Rydberg blockade on an 11-site patch of the maple-leaf lattice, at detuning Δ = 2

11 atoms sit on a triangular grid of spacing 1 (dots are empty):
   .   1   .
 2   3   4   5
   .   .   6
 7   8   9  10
   .  11   .
A radius of 1.9 blockades 24 pairs: 1–2, 1–3, 1–4, 1–5, 2–3, 2–7, 3–4, 3–6, 3–8, 4–5, 4–6, 4–9, 5–6, 5–10, 6–8, 6–9, 6–10, 7–8, 7–11, 8–9, 8–11, 9–10, 9–11, 10–11. No such pair may be doubly excited. In units of half the Rabi frequency, H = −Σ σˣᵢ − Δk on the allowed configurations, where k counts excited atoms and Δ = 2. Bound the lowest energy E₀.

Bounds, including those on Hψ/ψ, ⟨k⟩ and the cliques' levels, are rounded outwards (lower ones down, upper ones up). Widths come from the printed bounds.

Keeping the blockade only inside the cliques {1,2,3}, {4,5,6}, {7,8}, {9,10,11} enlarges the space, which can only lower the energy. Each clique is then a superatom whose drive grows as √size, with lowest level −(2 + √(4 + 4×3))/2 = −3 and −(2 + √(4 + 4×2))/2 > −2.733, so E₀ ≥ −3×3 − 2.733 = −11.733.

Off-diagonal elements are ≤ 0, so E₀ ≥ min Hψ/ψ for any ψ > 0 (Barta). The N(k) configurations with k excitations leave at most F(k) atoms free to be excited. Take ψ = 1.07ᵏ. Then Hψ/ψ (last column) is lowest for an excited set that leaves the most free:
k | N | such a set | its free atoms | F | −k/1.07 − 2k − 1.07F ≥
0 | 1 | {} | {1…11} | 11 | −11.77
1 | 11 | {2} | {4,5,6,8,9,10,11} | 7 | −10.43
2 | 31 | {1,7} | {6,9,10} | 3 | −9.08
3 | 21 | {2,4,8} | {10} | 1 | −9.88
4 | 2 | {2,4,8,10} | {} | 0 | −11.74
So this ψ gives E₀ ≥ −11.77. From above, ψ = 2.1ᵏ weights the rows by N×4.41ᵏ ≈ 1, 48.5, 603, 1801, 756. The unrounded weights give ⟨k⟩ ≥ 3.016, so E₀ ≤ −(2 + 2/2.1)⟨k⟩ ≤ −8.90.

Now let ψ be any function of k. Barta gives E₀ ≥ −10.1 if every ratio r(k) = ψ(k+1)/ψ(k) has F(k)r(k) ≤ 10.1 − 2k − k/r(k−1). Rounding each down:
  r(0) = 10.1/11 → 0.918
  r(1) = (10.1 − 2 − 1/0.918)/7 → 1.001
  r(2) = (10.1 − 4 − 2/1.001)/3 → 1.367
  r(3) = (10.1 − 6 − 3/1.367)/1 → 1.905
and finally 10.1 − 8 − 4/1.905 ≈ 0.00026 ≥ 0. This is a tridiagonal eigenproblem with squared off-diagonals (k+1)F(k) = 11, 14, 9, 4. Rayleigh's upper bound replaces F(k) by its mean (k+1)N(k+1)/N(k), giving 11, 2²×31/11 ≈ 11.3, 3²×21/31 ≈ 6.10, 4²×2/21 ≈ 1.52.

Or each excited atom brings its own factor:
atoms | neighbours | factor | true occupation ≈
2, 7 | 2: {1,3,7} | 1.2 | 0.41
1, 11 | 1: {2,3,4,5} | 0.56 | 0.01
5, 10 | 5: {1,4,6,10} | 1.2 | 0.41
3, 8 | 3: {1,2,4,6,8} | 1.2 | 0.41
4, 9 | 4: {1,3,5,6,9} | 1.2 | 0.41
6 | 6: {3,4,5,8,9,10} | 0.56 | 0.001
Of the 66 configurations, none is worse than the first of these three:
  {1,6,11} excited, none free: −6 − 3/0.56 ≥ −11.358
  {3,5,7,9} excited, none free: −8 − 4/1.2 ≥ −11.334
  none excited, all free: −3×0.56 − 8×1.2 ≥ −11.280
So E₀ ≥ −11.358, against −11.77 with one factor.

Barta's and Rayleigh's bounds, each optimized separately, with parameters counted after symmetry and widths relative to the 1.7169 that driving provably gains below −8:
  ψ(k), from the two tridiagonal eigenvalues (4 parameters): [−10.0994, −9.1665], 54%
  a factor per excited atom (6 parameters): [−11.3225, −9.4078], 112%
  × a function of k (9 parameters): [−10.0366, −9.4638], 33%
  × a factor per free atom (15 parameters): [−9.8349, −9.6722], 9.5%
  × pair factors at distance 2 in the blockade graph (24 parameters): [−9.7554, −9.7031], 3.0%
  eigenvector (all 66 configurations): [−9.7170, −9.7169]

Eigenvectors also give E₀ ≥ −8.9133 at Δ = 1.75 and −10.5587 at 2.25. By concavity in Δ, the ground state's ⟨k⟩ lies between 4(9.7169 − 8.9133) = 3.2144 and 4(10.5587 − 9.7169) = 3.3672. So a measurement finds one of the 2 maximum independent sets with probability ≥ ⟨k⟩ − 3 ≥ 0.2144 (numerically 0.48).